Bounds on the lowest ²A₁ level of three electrons on charges 1/2, 3/2, 1/2 and 1/2 (centred triangle, R = 2.5 bohr)

Three electrons move in the continuum around fixed point charges: X(2), X(3) and X(4) form an equilateral triangle, at a distance R from X(1) at its centre, where R = 2.5. In atomic units Ĥ = h₁ + h₂ + h₃ + 1/r₁₂ + 1/r₁₃ + 1/r₂₃, with h = −∇²/2 − (1/2)/r_X(1) − (3/2)/r_X(2) − (1/2)/r_X(3) − (1/2)/r_X(4). Energies omit the Coulomb energy among the centres, 2·(1/4)/2.5 + (3/4)/2.5 + (1/4)/4.33 + 2·(3/4)/4.33 ≈ 0.904. The point group is C2v, with X(1) at (0, 0, −0.83), X(2) at (0, 0, 1.67), X(3) at (0, 2.17, −2.08) and X(4) at (0, −2.17, −2.08). In the sector ²A₁ (totally symmetric), the levels are E₀ ≤ E₁ ≤ …, with each multiplet counted once. Enclose E₀.

Bounds are rounded outwards (lower ones and ρ down, upper ones up). Percentage gaps come from the printed numbers.

The states of h below −0.211 are counted by the eigenvalues above 1 of its Birman–Schwinger kernel. Expanding that in 1540 Sturmians, with a bound on the rest, shows that eigenvalue number 30 is at most 0.977, so there are only 29: 12×a₁ + 7×b₂ + 7×b₁ + 3×a₂. Gaussian orbitals |i⟩ approximate those, and 3×a₁ + 2×b₂ + 2×b₁ more allow for correlation. Bounds on their residuals prove h ≥ Σ eᵢ|i⟩⟨i| − 0.211(1 − P), where P projects on all 36. These are the main ones used below, with their radius about the centre of charge, their mean inverse distance from each kind of centre (which shows where they sit) and their e:

orbital | √⟨r²⟩ | ⟨1/r_X(1)⟩ | ⟨1/r_X(2)⟩ | ⟨1/r_X(3)⟩ | e
1a₁ | 1.93 | 0.43 | 1.48 | 0.24 | −1.5654
2a₁ | 2.31 | 0.73 | 0.43 | 0.41 | −0.9479
1b₂ | 3.10 | 0.39 | 0.35 | 0.38 | −0.7265
1b₁ | 3.08 | 0.37 | 0.41 | 0.25 | −0.6657
3a₁ | 4.0 | 0.36 | 0.37 | 0.28 | −0.5893
4a₁ | 4.0 | 0.31 | 0.39 | 0.28 | −0.5448
5a₁ | 4.6 | 0.33 | 0.28 | 0.25 | −0.4525
1a₂ | 4.7 | 0.25 | 0.24 | 0.23 | −0.4118

Without repulsion a configuration has its bare energy, the sum of its e. Bazley's projection restores part of the repulsion: by Cauchy–Schwarz, 1/r₁₂ is at least the operator that is (Q r₁₂ Q)⁻¹ on a set Q of orbital pairs and 0 elsewhere. One use of it is to split Ĥ into pairs, as half the sum of hᵢ + hⱼ + 2/rᵢⱼ. Each term is then above −1.925 (³A₁) as a triplet and −1.968 (¹A₁) as a singlet. That gives (3/4)(−1.925 − 1.968) ≥ −2.920 for doublets, which have on average 3/2 pairs of each kind. With the three projected repulsions kept together, a state with an electron outside P is only known to lie above the other two electrons' bound plus that electron's −0.211. That is a ceiling on the bounds, at −2.414 − 0.211 = −2.625 for doublets. With all pairs in Q, the sectors with the lowest bounds are:

sector | lowest configuration | bare | configurations | E₀ ≥
²A₁ | (1a₁)² 2a₁ | −1.5654 − 1.5654 − 0.9479 = −4.0787 | 4171 | −2.740
²B₂ | (1a₁)² 1b₂ | −1.5654 − 1.5654 − 0.7265 = −3.8573 | 3885 | ceiling
²B₁ | (1a₁)² 1b₁ | −1.5654 − 1.5654 − 0.6657 = −3.7965 | 3885 | ceiling
²A₂ | (1a₁)² 1a₂ | −1.5654 − 1.5654 − 0.4118 = −3.5426 | 3599 | ceiling

The next bare energies in ²A₁ are (1a₁)² 3a₁ at −3.7201, (1a₁)² 4a₁ at −3.6756 and (1a₁)² 5a₁ at −3.5833. With Q limited to pairs of the lowest orbitals (55 s in all), the ceiling and the first two levels' bounds are:

orbitals | ²A₁ ceiling | E₀ ≥ | E₁ ≥
2 | −2.673 | −3.051 | −3.019
3 | −2.672 | −3.051 | −3.006
4 | −2.671 | −3.050 | −3.005
6 | −2.661 | −2.903 | −2.866
9 | −2.659 | −2.864 | −2.782
13 | −2.658 | −2.781 | −2.770
29 | −2.654 | −2.776 | ceiling
32 | −2.641 | −2.758 | ceiling
36 | −2.625 | −2.740 | ceiling

For a normalized ψ of K symmetrized correlated Gaussians, λ = ⟨Ĥ⟩ is an upper bound and r = (Ĥ − λ)ψ is the residual. If λ < ρ ≤ E₁, then (Ĥ − E₀)(Ĥ − ρ) ≥ 0, which gives Temple's E₀ ≥ λ − ‖r‖²/(ρ − λ). Even with half its kinetic energy, h is certified to stay above −3. So with T the electrons' kinetic energy and any s > 0, Ĥ + c ≥ (T + s)/2 for c = 9 + s/2. Dividing the product by Ĥ + c discounts the residual's short wavelengths, and gives the weighted bound E₀ ≥ λ − μ(ρ + c)/(ρ − λ) for a certified μ ≥ 2⟨r|(T + s)⁻¹|r⟩. Both norms are rounded up far enough to cover the rounding of λ.

²A₁ has ρ = −2.625, s = 2 and c = 10:

K | λ | ‖r‖² | μ | Temple's bound | weighted bound | seconds
2 | −2.610 | 1.97 | 0.116 | no bound | no bound | 0.2
4 | −2.641 | 1.44 | 0.0572 | −92.7 | −29.007 | 0.5
8 | −2.668 | 1.27 | 0.0358 | −32.3 | −8.809 | 0.9
16 | −2.682 | 0.840 | 0.0168 | −17.5 | −4.856 | 2.5
32 | −2.688 | 0.527 | 0.00633 | −11.06 | −3.430 | 8.0
64 | −2.691 | 0.253 | 0.00196 | −6.53 | −2.911 | 29
128 | −2.6922 | 0.181 | 0.000521 | −5.39 | −2.7494 | 100

In the last row ρ − λ = 0.0672, so the weighted bound subtracts 0.000521·7.375/0.0672 ≤ 0.0572.

Here are the lower bounds together. In brackets is each one's gap to the best upper bound, relative to the ionization energy (the ion's ground energy, from a separate trial function, less this level's upper bound: −2.379 + 2.692 = 0.313 for ²A₁).

method | ²A₁
bare | −4.0787 (443%)
pairs | −2.920 (73%)
Bazley, 36 orbitals | −2.740 (15%)
Temple | −5.39 (862%)
weighted | −2.7494 (18%)
E₀ ∈ | [−2.740, −2.6922]

The lowest doublet is ²A₁, as the same methods give at least −2.625 in every other sector. The last trial functions have these means, which are not bounds (Σ runs over the electrons or their pairs, and equivalent centres are averaged):

state | kinetic energy | r₁₂ | Σ1/rᵢⱼ | Σ1/r_X(1) | Σ1/r_X(2) | Σ1/r_X(3)
²A₁ | 1.712 | 3.73 | 1.135 | 1.355 | 2.622 | 0.928